Casimir bounds for Fe₄ as a sulfide-bridged chain

Sites 1, 4 are Fe³⁺ (s = 5/2); sites 2, 3 are Fe²⁺ (s = 2). H = Σ J Sᵢ·Sⱼ over 3 bonds (model values, cm⁻¹):
J = 200 on 1–2, 3–4
J = 100 on 2–3
Bound E₀, the lowest of its 900 energies, by splitting H into solvable pieces.

Bounds are rounded outwards (lower ones down, upper ones up). Gaps, the slack and its shares come from the printed numbers.

If H is a sum of pieces, E₀ is at least the sum of their lowest eigenvalues. S(A) sums the spins on the sites A, so S(A)² = Σ s(s+1) + 2Σ Sᵢ·Sⱼ. Two such spins of sizes a and b, coupled to c (written a ⊗ b → c), have S(A)·S(B) = [c(c+1) − a(a+1) − b(b+1)]/2. Images are under (1 4)(2 3).

Minimizing each bond, E₀ ≥ −2×200×2×(5/2 + 1) − 100×2×(2 + 1) = −3400. That would need S₂·S(1,3) = −7 − 6 = −13, below its minimum −11.

A star is a site with some of its neighbours. A linear program shares the couplings among stars:
  50 S₂·S(1,3) ≥ −50×2×(9/2 + 1) = −550; likewise S₃·S(2,4)
  150 S₁·S₂ ≥ −150×2×(5/2 + 1) = −1050; likewise S₃·S₄
Pairs in several pieces get their full J: 150 + 50 = 200 on 1–2; 2×50 = 100 on 2–3 (and pairs equivalent by symmetry). So E₀ ≥ −2×550 − 2×1050 = −3200.

Any state's mean energy bounds E₀ from above. A collinear state with 2, 4 down satisfies every bond and gives −2×1000 − 400 = −2400. In a coupled state Sᵢ acts as gᵢS(A) (projection theorem), with g = 1 at first. Joining A to B adds the energy K times the product S(A)·S(B), where K = Σ J gᵢgⱼ over the bonds between them:
  Align S(1,3) to 9/2: g = 4/9 for s = 2 and 5/9 for s = 5/2.
  Align S(2,4) to 9/2: g = 4/9 for s = 2 and 5/9 for s = 5/2.
  S(1,3) with S(2,4), 9/2 ⊗ 9/2 → 0: product (0 − 24.75 − 24.75)/2 = −24.75, K = 2×200×(4/9)×(5/9) + 100×(4/9)×(4/9) = 3200/27, energy −8800/3.
So E₀ ≤ −8800/3, with S = 0.

method | certified E₀ | relative gap to −3067.5
3 bonds | ≥ −3400.0 | 11%
+ 2 stars | ≥ −3200.0 | 4.3%
+ mixtures of S(A)², S(B)², S(A)·S(B) (<0.1 s) | ≥ −3200.0 | 4.3%
SDP, ⟨O†O⟩ ≥ 0 for O linear in the spins (4 moments, <0.1 s) | ≥ −3498.3 | 14%
SDP, O quadratic (17 moments, <0.1 s) | ≥ −3071.7 | 0.14%
collinear | ≤ −2400.0 | 22%
coupled | ≤ −2933.3 | 4.4%
diagonalization (blocks ≤ 20, <0.1 s) | −3067.6 to −3067.5 | 0

Uncertified ⟨Sᵢ·Sⱼ⟩, averaged over images, in the ground state (coupled state in brackets): −6.77 (−6.11) on 1–2, −3.59 (−4.89) on 2–3. The last split's slack, −3067.5 + 3200 = 132.5, divides among its pieces by how far their means in that state (from unrounded correlations) exceed their minima:
piece | mean | minimum | share with images
150 S₁·S₂ | −1015.8 | −1050 | 52%
50 S₂·S(1,3) | −518 | −550 | 48%

Diagonalization finds S = 0 for the ground state. It puts other total spins, led by 1, above −2998.8, so at least 68.7 cm⁻¹ higher.